SU(4) electrons at fillings 2/5, 3/5 and 11/10 of the lowest Landau level, above a metal gate

Electrons with four degenerate flavours on the infinite plane are confined to the lowest Landau level, with ν particles per flux quantum. Lengths are in magnetic lengths ℓ, and energies in e²/ℓ. A metal plane at distance 1 gives each charge an opposite image. The pair potential is v(r) = 1/r − 1/√(r² + 4), with transform v̂(k) = 2π(1 − exp(−2k))/k. We bound ε, the least interaction energy per particle less the uniform mean field, over all flavour states, in this projected model.

Bounds are rounded outwards: lower ones and their terms down, and upper ones (the trial states' energies) up. Gaps and percentages come from the printed numbers.

The guiding centres Rⱼ have a structure factor s = ⟨|Σⱼ exp(ik·Rⱼ)|²⟩/N ≥ 0, averaged over angles and without the mean density's peak. Write x = k² and [f] = ∫s f exp(−x/2) dx. A particle has on average aₘ = 2ν − 2(−1)ᵐ + [Lₘ] ≥ 0 partners of relative angular momentum m, with Laguerre's Lₘ(x). Swapping a pair's flavours gives −(−1)ᵐ, so the SU(4) generators' structure factor, also nonnegative, has moments [Lₘ]′ = 15/2 − (5/4)aₘ for even m and −15/2 + (3/4)aₘ for odd m. With U = v̂/(4π), ε = ε₀ + [U]/2, where ε₀ = −½∫U exp(−x/2) dx = −0.41598, rounded down. Since s ≥ 0, any W ≤ U has [W] ≤ [U], and any Y ≥ 0 has [Y] ≥ 0. A certificate is a W whose moment the constraints bound from below. Interval arithmetic proves each inequality for all x > 0.

ν = 2/5.
W = 0.35L₀ + 0.04L₁ = 0.39 − 0.04x ≤ U

x | 0.5 | 1 | 2 | 3.3 | 7 | 10 | 15
U | 0.5352 | 0.4323 | 0.3327 | 0.2680 | 0.1880 | 0.1578 | 0.1290
W | 0.3700 | 0.3500 | 0.3100 | 0.2580 | 0.1100 | −0.0100 | −0.2100

So [W] = 0.62 − 0.78ν + 0.35a₀ + 0.04a₁, and ε ≥ −0.41598 + 0.15400 = −0.26198.

ν = 3/5.
W = 0.305L₀ + 0.021L₁ = 0.326 − 0.021x ≤ U

x | 0.5 | 1 | 2 | 5 | 7 | 10 | 15
U | 0.5352 | 0.4323 | 0.3327 | 0.2211 | 0.1880 | 0.1578 | 0.1290
W | 0.3155 | 0.3050 | 0.2840 | 0.2210 | 0.1790 | 0.1160 | 0.0110

So [W] = 0.568 − 0.652ν + 0.305a₀ + 0.021a₁, and ε ≥ −0.41598 + 0.08840 = −0.32758.

ν = 11/10. No short certificate was found that gains much.

Upper bounds come from Hartree–Fock states with full flavours and one partly filled. Uniform occupation f of a flavour gives its particles fε₀. Each crystal starts as named and is iterated towards self-consistency, which changes its pattern where marked.

State | ν = 2/5 | ν = 3/5 | ν = 11/10
uniform occupation | −0.1663 | −0.2495 | −0.3819
stripes | −0.2140 (period 3.9) | −0.2813 (period 3.9) | −0.3848 (period 5.8)
triangular Wigner crystal | −0.2238 | −0.2878 (of holes) | −0.3855
triangular crystal of 2-particle bubbles | −0.2065 | −0.2763 (of holes) | −0.3853 (relaxed to a honeycomb)

Optimized lower bounds follow, first from the pair constraints up to a given m, and last with one group of them left out.

Constraints | ν = 2/5 | ν = 3/5 | ν = 11/10 | Time
s ≥ 0 alone | −0.4160 | −0.4160 | −0.4160 | –
m ≤ 1 | −0.2560 | −0.3276 | −0.4160 | 0.03 s
m ≤ 3 | −0.2526 | −0.3276 | −0.4160 | 0.04 s
m ≤ 5 | −0.2526 | −0.3273 | −0.4160 | 0.06 s
m ≤ 7 | −0.2526 | −0.3270 | −0.4160 | 0.07 s
m ≤ 11 | −0.2525 | −0.3270 | −0.4160 | 0.1 s
m ≤ 15 | −0.2525 | −0.3270 | −0.4160 | 0.2 s
m ≤ 19 | −0.2525 | −0.3269 | −0.4160 | 0.2 s
m ≤ 18 without aₘ ≥ 0 | −0.4160 | −0.4160 | −0.4160 | –
m ≤ 19 without the flavour channel | −0.2525 | −0.3269 | −0.4160 | –

With gaps relative to the best trial energy:
At ν = 2/5, −0.2525 ≤ ε ≤ −0.2238 (13%); at maximal polarization, the pair constraints of the one partly filled flavour give ε ≥ −0.2507.
At ν = 3/5, −0.3269 ≤ ε ≤ −0.2878 (14%); at maximal polarization, the pair constraints of the one partly filled flavour give ε ≥ −0.3058.
At ν = 11/10, −0.4160 ≤ ε ≤ −0.3855 (7.9%); at maximal polarization, the pair constraints of the one partly filled flavour give ε ≥ −0.3857.

The first amplitudes at the relaxations' optima are uncertified, and 0 means under 0.0005. They're left out for ν = 11/10.

m | 0 | 1 | 2 | 3 | 4 | 5 | 6 | 7
pseudopotential Vₘ | 0.507 | 0.133 | 0.0652 | 0.0399 | 0.0274 | 0.0202 | 0.0157 | 0.0126
ν = 2/5: aₘ with pair constraints | 0 | 0 | 0 | 0.07 | 5.83 | 0 | 0 | 0
in the best trial state | 0 | 0.58 | 0 | 2.01 | 0 | 2.11 | 0 | 1.28
ν = 3/5: aₘ with pair constraints | 0 | 0 | 2.41 | 3.68 | 0 | 0 | 0 | 0
in the best trial state | 0 | 1.72 | 0 | 2.68 | 0 | 2.74 | 0 | 2.19